Where are the electrons of Gd³⁰⁺?

Gd³⁰⁺ (selenium-like gadolinium) has 34 electrons and a fixed nucleus, with H = Σᵢ(−½∇ᵢ² − 64/rᵢ) + W (continuum, nonrelativistic, atomic units), where W sums 1/rᵢⱼ over 561 pairs. Let n count the electrons within R of the nucleus. Bound ⟨n⟩ in an exact ground state, of energy E, for R = 0.032, 0.12, 0.39 and 0.68 bohr.

Bounds are rounded outwards (lower ones down, upper ones up). The gap and percentages come from the printed numbers.

The Hartree–Fock determinant [Ar] 3d¹⁰ 4s² 4p⁴ ³P gives E ≤ −10355. So for any number t, a lower bound L on H + tn gives, in the ground state, t⟨n⟩ ≥ L − E ≥ L + 10355. Smearing the 34 electrons to Gaussians of width s lowers their repulsion, and their difference from a screening charge (charges q shaped like exp(−r²/a²)) has a positive Coulomb energy. Dropping that square gives Onsager's inequality W ≥ Σᵢu(rᵢ) − D, with u(r) = maxₛ[Σq erf(r/√(a² + s²))/r − 1/(√(2π)s)] and D = ΣΣqq′/√(π(a² + a′²)). That leaves independent electrons, whose lowest levels we add up. At t = 0, (q, a) = (1.7, 0.023), (5.9, 0.066), (17, 0.18), (9.3, 0.42) gives D ≤ 2493.63 (the unrounded sum of self-energies near 50.1, 210, 641, 82.2 and cross terms near 162, 180, 42.4, 590, 146, 390). At a few radii, with one term for each Gaussian and the smeared electron's self-energy last, adding the terms as rounded:

r | best s | u(r) | screened charge 64 − ru
0.01 | 0.016 | 66 + 97 + 106 + 25 − 25 = 269 | 61.3
0.02 | 0.018 | 57 + 95 + 106 + 25 − 22 = 261 | 58.8
0.05 | 0.027 | 32.4 + 80.1 + 102.8 + 24.8 − 14.8 = 225.3 | 52.7
0.1 | 0.042 | 16.9 + 54.8 + 94.5 + 24.4 − 9.5 = 181.1 | 45.9
0.2 | 0.071 | 8.5 + 29.4 + 72.8 + 22.9 − 5.6 = 128.0 | 38.4
0.5 | 0.19 | 3.40 + 11.79 + 33.77 + 16.27 − 2.10 = 63.13 | 32.4
1 | 0.42 | 1.70 + 5.89 + 16.97 + 9.14 − 0.95 = 32.75 | 31.3

Lower bounds on the filled levels of −½∇² − 64/r + u are 1s² −1793.10, 2s² −324.44, 2p⁶ −312.22, 3s² −103.24, 3p⁶ −97.67, 3d¹⁰ −87.15, 4s² −47.16, 4p⁴ −44.78, so E ≥ −8045.84 − 2493.63 ≥ −10540. That gap, 185 or 1.8% of the upper bound's size, gets divided by t, so t can't be small, while a large t distorts the atom.

The term tn is a barrier of radius R for t > 0, which bounds the count from below, and a well for t < 0, which bounds it from above. The screening is refitted each time. The table has the best t tried from a round series, and, if that gives information, a smaller and a larger one.

R | t | L | count
0.032 | 500 | −9591 | ≥ 1.5
0.032 | 1000 | −8760 | ≥ 1.5
0.032 | 2000 | −7571 | ≥ 1.3
0.032 | −300 | −11170 | ≤ 2.8
0.032 | −700 | −12091 | ≤ 2.5
0.032 | −1500 | −14335 | ≤ 2.7
0.12 | 100 | −9550 | ≥ 8.0
0.12 | 200 | −8676 | ≥ 8.3
0.12 | 500 | −7122 | ≥ 6.4
0.12 | −70 | −11310 | ≤ 13.7
0.12 | −150 | −12295 | ≤ 13.0
0.12 | −300 | −14510 | ≤ 13.9
0.39 | 20 | −9984 | ≥ 18.5
0.39 | 50 | −9191 | ≥ 23.2
0.39 | 100 | −8192 | ≥ 21.6
0.39 | −50 | −12036 | ≤ 33.7
0.39 | −100 | −13682 | ≤ 33.3
0.39 | −200 | −17031 | ≤ 33.4
0.68 | 30 | −9595 | ≥ 25.3
0.68 | 70 | −8458 | ≥ 27.1
0.68 | 150 | −7121 | ≥ 21.5
0.68 | −700 | −34301 | ≤ 34.3 (no information)

For the barrier of height 50 and radius 0.39, (q, a) = (1.7, 0.023), (6.2, 0.068), (13, 0.18), (13.1, 0.46) gives D ≤ 2215.48 and, per electron, the lower bounds 1s² −1758.43, 2s² −287.09, 2p⁶ −275.47, 3s² −66.45, 3p⁶ −60.73, 3d¹⁰ −49.68, 4s² −41.15, 4p⁴ −38.77, so H + tn ≥ −6975.32 − 2215.48 ≥ −9191. Hence ⟨n⟩ ≥ (−9191 + 10355)/50 ≥ 23.2. Keeping the screening of t = 0 would give only 22.7.

For the well of depth 100 and radius 0.39, (q, a) = (1.7, 0.023), (5.7, 0.065), (18.4, 0.19), (8.2, 0.25) gives D ≤ 2809.06 and, per electron, the lower bounds 1s² −1880.43, 2s² −412.46, 2p⁶ −400.07, 3s² −191.08, 3p⁶ −185.76, 3d¹⁰ −175.66, 4f⁶ −105.43, so H + tn ≥ −10872.10 − 2809.06 ≥ −13682. Hence ⟨n⟩ ≤ (−13682 + 10355)/(−100) ≤ 33.3. Keeping the screening of t = 0 would give only 33.5.

Taking the best rows, and that the count lies between 0 and 34:

R | subshells with ⟨r⟩ < R | determinant's count | certified count | enclosed charge 64 − ⟨n⟩
0.032 | 1s | 2.0 | 1.5 to 2.5 | 61.5 to 62.5
0.12 | 1s 2s 2p | 10.4 | 8.3 to 13.0 | 51.0 to 55.7
0.39 | 1s 2s 2p 3s 3p 3d | 28.0 | 23.2 to 33.3 | 30.7 to 40.8
0.68 | 1s 2s 2p 3s 3p 3d 4s 4p | 33.0 | 27.1 to 34.0 | 30.0 to 36.9

The intervals span 50%, 45%, 36% and 21% of the determinant's counts. On average at most 6.9 electrons lie beyond 0.68 bohr.